A two-electron ZnSe quantum dot in a magnetic field

Two electrons move in a continuous plane with ħω₀ = 0.5 meV of parabolic confinement and a perpendicular field of 2 T. ZnSe is modelled by one band with m* = 0.16, dielectric constant 9 and |g*| = 1.1, taking 1 hartree = 27211.4 meV and μ_B = 0.057884 meV/T as exact. Is the ground state a singlet or a triplet?

Bounds on ε, on energies and on the fields at which levels change order are rounded outwards (lower ones down, upper ones up). Percentages come from the printed bounds.

In meV, ½ħω_c = 0.057884 × 2/0.16 = 0.723550, ħω = √(0.5² + 0.723550²) = 0.879502, and the effective hartree is 27211.4 × 0.16/9² = 53.7509. So the relative motion is p² + r²/4 + λ/r with λ = √(53.7509/0.879502) = 7.81762. If λ/r raises its lowest level of angular momentum m by ε, the energy is 0.879502(2 + m + ε) − 0.723550m, less 1.1 × 0.057884 × 2 = 0.12734 for the triplets of odd m. Only m ≥ 0 can win.

In the free state, Bazley gives ε ≥ min(λ/⟨r⟩, 2), and first order ε ≤ λ⟨r⟩/(2m + 1). The tangent 1/r ≥ 3/2a − r²/2a³ leaves an oscillator.
m | ⟨r⟩ | Bazley | a | tangent | first order
0 | √(π/2) | 2.000 | 2.6 | 4.5102 + 1(√0.1104 − 1), so 3.842 | 9.798
1 | (3/2)√(π/2) | 2.000 | 2.8 | 4.1880 + 2(√0.2878 − 1), so 3.260 | 4.899
2 | (15/8)√(π/2) | 2.000 | 3 | 3.9088 + 3(√0.4209 − 1), so 2.855 | 3.675
3 | (35/16)√(π/2) | 2.000 | 3.3 | 3.5535 + 4(√0.5649 − 1), so 2.559 | 3.062
4 | (315/128)√(π/2) | 2.000 | 3.5 | 3.3504 + 5(√0.6353 − 1), so 2.335 | 2.680
5 | (693/256)√(π/2) | 2.000 | 3.8 | 3.0859 + 6(√0.7151 − 1), so 2.159 | 2.412
6 | (3003/1024)√(π/2) | 2.000 | 4 | 2.9316 + 7(√0.7557 − 1), so 2.016 | 2.211
7 | (6435/2048)√(π/2) | 1.985 | 4.2 | 2.79201 + 8(√0.78896 − 1), so 1.897 | 2.053

Now let f be that state times n powers of r. Rayleigh–Ritz gives upper bounds, and the inner projection λ/r ≥ λ|g⟩⟨g|r|g⟩⁻¹⟨g|, on the functions g = (free Hamiltonian − energy)f, gives lower ones.
m | at λ = 0 | simple bounds | n = 8
0 | 1.759 | [5.138, 10.377] | [5.75650, 5.75651]
1 | 1.788 | [4.654, 6.097] | [5.05652, 5.05653]
2 | 2.071 | [4.581, 5.304] | [4.85307, 4.85308]
3 | 2.100 | [4.350, 4.793] | [4.54550, 4.54551]
4 | 2.383 | [4.436, 4.740] | [4.58406, 4.58407]
5 | 2.411 | [4.310, 4.533] | [4.42606, 4.42607]
6 | 2.695 | [4.467, 4.640] | [4.56173, 4.56174]
7 | 2.723 | [4.469, 4.529] | [4.47012, 4.47013]
The tangent at a = 4.5 puts m = 8 above 4.460 even with the Zeeman term, and rises by about 0.077 for each further m. So the ground state is the m = 5 triplet, with the m = 6 singlet 0.13566 to 0.13568 meV higher. Of the listed m, the simple bounds would leave m = 3, 4, 5, 6 and 7 open.

The first five m have these energies at other fields, where a higher m may lie lower.
B (T) | ħω | λ | m = 0 | m = 1 | m = 2 | m = 3 | m = 4
0 | √(0.25 + 0²) = 0.5000 | 10.37 | [3.759, 3.760] | [3.829, 3.830] | [4.021, 4.022] | [4.296, 4.297] | [4.627, 4.628]
0.5 | √(0.25 + 0.1809²) = 0.5317 | 10.05 | [3.936, 3.937] | [3.800, 3.801] | [3.858, 3.859] | [3.942, 3.943] | [4.149, 4.150]
1 | √(0.25 + 0.3618²) = 0.6172 | 9.332 | [4.402, 4.403] | [4.071, 4.072] | [4.023, 4.024] | [3.953, 3.954] | [4.078, 4.079]
3 | √(0.25 + 1.085²) = 1.195 | 6.707 | [7.275, 7.276] | [6.227, 6.228] | [5.909, 5.910] | [5.413, 5.414] | [5.417, 5.418]
4 | √(0.25 + 1.447²) = 1.531 | 5.925 | [8.805, 8.806] | [7.422, 7.423] | [7.015, 7.016] | [6.354, 6.355] | [6.346, 6.347]
6 | √(0.25 + 2.1707²) = 2.2275 | 4.912 | [11.785, 11.786] | [9.759, 9.760] | [9.215, 9.216] | [8.265, 8.266] | [8.269, 8.270]

These selected pairs of levels provably change order:
m | n | between (T) | width/upper end | time
0 and 1 | 2 | not resolved | – | –
0 and 1 | 3 | not resolved | – | –
0 and 1 | 4 | 0.151 and 0.173 | 13% | 0.25 s
0 and 1 | 6 | 0.16730 and 0.16731 | 0.0060% | 0.19 s
1 and 3 | 8 | 0.76002 and 0.76003 | 0.0013% | 0.24 s
1 and 2 | 8 | 0.75990 and 0.75991 | 0.0013% | 0.25 s